Relaxation rate of a birth–death process with pairwise autocatalysis

A count n = 0, 1, 2, … rises by one at rate b(n) = 4 + n(n − 1) (inflow + pairwise autocatalysis) and falls by one at rate d(n) = 2n(n − 1) + 0.5n/(n + 5) (pairwise competition + Michaelis–Menten removal). Bound the generator's gap Δ, with no cut-off on n.

Bounds are rounded outwards (lower ones down, upper ones up), and the constant B in Hardy's inequality is rounded up. Percentages come from the printed bounds.

For any observable f, the differences f(n+1) − f(n) decay under a tridiagonal matrix whose row n is −d(n), a(n) = b(n) + d(n+1), −b(n+1). Constants drop out, so its lowest level is Δ. A positive trial vector with successive ratios v(n) gives Chen's Barta-type bound Δ ≥ inf κ(n), κ = a(n) − d(n)/v(n−1) − b(n+1)v(n).
With v = 1, κ = (4n³ + 44n² + 120n + 5)/[2(n + 5)(n + 6)], and runs 1/12, 173/84, 4.04, 6.03, 289/36, 441/44, …. Its least value is at n = 0, so Δ ≥ 1/12.

From π(n+1)/π(n) = b(n)/d(n+1), the equilibrium π runs 0.0075, 0.359, 0.346, 0.170, 0.070, 0.028, 0.011, 0.0045, …, with median 2. Hardy's inequality gives Δ ≥ 1/(4B), where B is the largest product of a tail's probability and the resistance Σ1/(πb) between it and the median. From the unrounded π, the largest on each side are 0.366 × 0.697 for n ≤ 1 and 0.288 × 0.481 for n ≥ 3. So Δ ≥ 1/(4 × 0.256) ≥ 0.976.

To force κ ≥ x, take p(n) = b(n+1)v(n) from the pivots p(n) = a(n) − x − b(n)d(n)/p(n−1). Long values of b, d and a are shown to five digits, but used unrounded:
n | b | d | a | p at x = 3.81, rounded down | at 3.82, up
0 | 4 | 0 | 49/12 | 0.273 | 0.264
1 | 4 | 1/12 | 57/7 | 3.11 | 3.07
2 | 6 | 29/7 | 18.1875 | 6.38 | 6.28
3 | 10 | 12.1875 | 308/9 | 11.3 | 11
4 | 16 | 218/9 | 56.25 | 18.1 | 17.2
5 | 24 | 40.25 | 927/11 | 27 | 24.3
6 | 34 | 663/11 | 2839/24 | 38.5 | 30.2
7 | 46 | 2023/24 | 2058/13 | 53.7 | 26.1
8 | 60 | 1460/13 | 5721/28 | 75 | −57.6
9 | 76 | 4041/28 | 769/3 | 106 | –
10 | 94 | 541/3 | 314.34 | – | –
As p(9) ≥ b(10), continue with v = 1. Then κ(10 + j) − 3.81 ≥ (200j³ + 7819j² + 98189j + 388810)/[100(j + 15)(j + 16)] ≥ 0, so Δ ≥ 3.81. The pivot −57.6 shows that a finite block has a level at or below 3.82, so Δ ≤ 3.82.

The same two tests, with x optimized:
pivots kept | tail v | Δ ≥ | Δ ≤ | width over the best upper bound | seconds
2 | 1 | 1.98 | 4.01 | 53% | 0.1
4 | 1 | 3.56 | 3.901 | 8.9% | 0.1
6 | 1 | 3.787 | 3.841 | 1.4% | 0.1
9 | 1 | 3.8115 | 3.8162 | 0.12% | 0.07
11 | 1 | 3.81274 | 3.81369 | 0.025% | 0.08
13 | 1 | 3.81294 | 3.81314 | 0.0052% | 0.09
15 | 1 | 3.81298 | 3.81303 | 0.0013% | 0.1

So 3.81298 ≤ Δ ≤ 3.81303, a width of 0.0013% of the upper bound. Hardy reaches 26% of that bound, and v = 1 reaches 2.2%. The test function n has ⟨b⟩/Var n ≈ 7.86/1.52, about 1.36 times that bound (uncertified).